Casimir bounds for Cr₆Cu₄ as a polyhedron of 8 triangles and 4 quadrilaterals

Sites 1, 3, 7, 9 are Cu²⁺ (s = 1/2); sites 2, 4, 5, 6, 8, 10 are Cr³⁺ (s = 3/2). H = Σ J Sᵢ·Sⱼ over 20 bonds (model values, cm⁻¹):
J = 20 on the path 1–2–…–10, 1–4, 1–10, 2–7, 2–9, 3–6, 4–6, 4–10, 5–8, 5–10, 6–8, 8–10
Bound E₀, the lowest of its 65,536 energies, by splitting H into solvable pieces.

Bounds are rounded outwards (lower ones down, upper ones up). Gaps, the slack and its shares come from the printed numbers.

If H is a sum of pieces, E₀ is at least the sum of their lowest eigenvalues. S(A) sums the spins on the sites A, so S(A)² = Σ s(s+1) + 2Σ Sᵢ·Sⱼ. Two such spins of sizes a and b, coupled to c (written a ⊗ b → c), have S(A)·S(B) = [c(c+1) − a(a+1) − b(b+1)]/2. Images are under the 8 symmetries generated by (3 9)(4 10)(6 8) and (1 3)(6 10)(7 9).

Minimizing each bond, E₀ ≥ −12×20×(1/2)×(3/2 + 1) − 8×20×(3/2)×(3/2 + 1) = −900. That would need S₅·S(4,6,8,10) = −4×3.75 = −15, below its minimum −10.5.

A star is a site with some of its neighbours. A linear program shares the couplings among stars:
  10 S₄·S(1,3,5,6,10) ≥ −10×(3/2)×(11/2 + 1) = −97.5; likewise S₆·S(3,4,5,7,8), S₈·S(5,6,7,9,10) and S₁₀·S(1,4,5,8,9)
  10 S₂·S(1,3,7,9) ≥ −10×(3/2)×(2 + 1) = −45
  10 S₅·S(4,6,8,10) ≥ −10×(3/2)×(6 + 1) = −105
  10 S₁·S(2,4,10) ≥ −10×(1/2)×(9/2 + 1) = −27.5; likewise S₃·S(2,4,6), S₇·S(2,6,8) and S₉·S(2,8,10)
Pairs in several pieces get their full J: 2×10 = 20 on 1–2, 1–4, 4–5, 4–6 (and pairs equivalent by symmetry). So E₀ ≥ −4×97.5 − 45 − 105 − 4×27.5 = −650. No weights do better: ⟨Sᵢ·Sⱼ⟩ = −1.125 on 1–2, 2–3, 2–7, 2–9; −0.8125 on 1–4, 1–10, 3–4, 3–6, 6–7, 7–8, 8–9, 9–10; −2.625 on 4–5, 5–6, 5–8, 5–10; −2.75 on 4–6, 4–10, 6–8, 8–10 obeys all such inequalities at this energy. But it makes S(4,5,6)² = 11.25 + 2×(−2×2.625 − 2.75) = −4.75, below its minimum 0.75.

Adding triangles:
  10 S₂·S(1,3,7,9) ≥ −10×(3/2)×(2 + 1) = −45
  10 S₁·S(2,4,10) ≥ −10×(1/2)×(9/2 + 1) = −27.5; likewise S₃·S(2,4,6), S₇·S(2,6,8) and S₉·S(2,8,10)
  5 S(1,4,10)² ≥ 5×(1/2)×(3/2) = 3.75; likewise S(3,4,6)², S(6,7,8)² and S(8,9,10)²
  5 S(4,5,6)² ≥ 5×(1/2)×(3/2) = 3.75; likewise S(4,5,10)², S(5,6,8)² and S(5,8,10)²
Pairs in several pieces get their full J: 2×10 = 20 on 1–2, 1–4, 4–5, 4–6 (and pairs equivalent by symmetry). Subtract the squares' s(s+1) terms, 100×3.75 + 20×0.75 = 390. So E₀ ≥ −45 − 4×27.5 + 4×3.75 + 4×3.75 − 390 = −515. Bicliques such as S(4,8)·S(5,6,10) gain nothing.

S(A)², S(B)² and S(A)·S(B) commute, so mixed pieces are solvable too, bonded or not:
  −5.8 S₂·S(4,6,8,10) + 2.15 S(4,6,8,10)² is least at 3/2 ⊗ 2 → 7/2: −5.8×3 + 2.15×6 = −4.5
  20 S₅·S(4,6,8,10) + 6.4 S(4,6,8,10)² is least at 3/2 ⊗ 2 → 1/2: 20×(−4.5) + 6.4×6 = −51.6
  20 S₁·S(2,4,10) + 1.45 S(2,4,10)² is least at 1/2 ⊗ 5/2 → 2: 20×(−1.75) + 1.45×8.75 = −22.3125 [4 images]
  −17.1 S₄·S₈ ≥ −17.1×(3/2)×(3/2) = −38.475; likewise S₆·S₁₀
Pairs in several pieces get their full J: 2×2.9 − 5.8 = 0 on 2–4; 12.8 + 4.3 + 2.9 = 20 on 4–6; 12.8 + 4.3 − 17.1 = 0 on 4–8 (and pairs equivalent by symmetry). Subtract the squares' s(s+1) terms, 51.6×3.75 = 193.5. So E₀ ≥ −4.5 − 51.6 − 4×22.3125 − 2×38.475 − 193.5 = −415.8.

Any state's mean energy bounds E₀ from above. A collinear state with 2, 4, 8 down frustrates 1–10, 3–6, 5–6, 5–10, 6–7, 9–10 and gives −6×45 − 8×15 + 4×15 + 2×45 = −240. In a coupled state Sᵢ acts as gᵢS(A) (projection theorem), with g = 1 at first. Joining A to B adds the energy K times the product S(A)·S(B), where K = Σ J gᵢgⱼ over the bonds between them:
  Align S(1,3,7,9) to 2: g = 1/4.
  Align S(4,8) to 3: g = 1/2.
  Align S(6,10) to 3: g = 1/2.
  S(1,3,7,9) with S₂, 2 ⊗ 3/2 → 1/2: product (0.75 − 6 − 3.75)/2 = −4.5, K = 4×20×(1/4) = 20, energy −90; g scales by (6 − 4.5)/0.75 = 2 and −1.
  S(1,2,3,7,9) with S₅, 1/2 ⊗ 3/2 → 2: product (6 − 0.75 − 3.75)/2 = 0.75, K = 0, energy 0; g scales by (0.75 + 0.75)/6 = 1/4 and 3/4.
  S(1,2,3,5,7,9) with S(6,10), 2 ⊗ 3 → 3: product (12 − 6 − 12)/2 = −3, K = 4×20×(1/8)×(1/2) + 2×20×(1/2)×(3/4) = 20, energy −60; g scales by (6 − 3)/12 = 1/4 and 3/4.
  S(1,2,3,5,6,7,9,10) with S(4,8), 3 ⊗ 3 → 0: product (0 − 12 − 12)/2 = −12, K = 4×20×(1/32)×(1/2) + 2×20×(3/16)×(1/2) + 4×20×(3/8)×(1/2) = 20, energy −240.
So E₀ ≤ −90 − 60 − 240 = −390, with S = 0.

method | certified E₀ | relative gap to −400.45
20 bonds | ≥ −900.00 | 125%
+ 142 stars | ≥ −650.00 | 62%
+ 8 triangles | ≥ −515.00 | 29%
+ 15 bicliques | ≥ −515.00 | 29%
8 pieces as above | ≥ −415.80 | 3.8%
best mixed pieces found (0.4 s) | ≥ −415.72 | 3.8%
SDP, ⟨O†O⟩ ≥ 0 for O linear in the spins (11 moments, <0.1 s) | ≥ −568.75 | 42%
SDP, O quadratic (150 moments, 0.2 s) | ≥ −404.99 | 1.1%
collinear | ≤ −240.00 | 40%
coupled | ≤ −390.00 | 2.6%
matrix-product state (26 multiplets kept, S = 0, 0.5 s) | ≤ −400.45 | 0

Uncertified ⟨Sᵢ·Sⱼ⟩, averaged over images, in the matrix-product state (coupled state in brackets): −1.08 (−1.13) on 1–2, −0.30 (−0.19) on 1–4, −1.08 (−1.13) on 4–5, −2.24 (−2.25) on 4–6. The last split's slack, −400.45 + 415.8 = 15.35, divides among its pieces by how far their means in that state (from unrounded correlations) exceed their minima:
piece | mean | minimum | share with images
20 S₁·S(2,4,10) + 1.45 S(2,4,10)² | −20.36 | −22.3125 | 51%
−5.8 S₂·S(4,6,8,10) + 2.15 S(4,6,8,10)² | −1.45 | −4.5 | 20%
20 S₅·S(4,6,8,10) + 6.4 S(4,6,8,10)² | −48.74 | −51.6 | 19%
−17.1 S₄·S₈ | −37.67 | −38.475 | 10%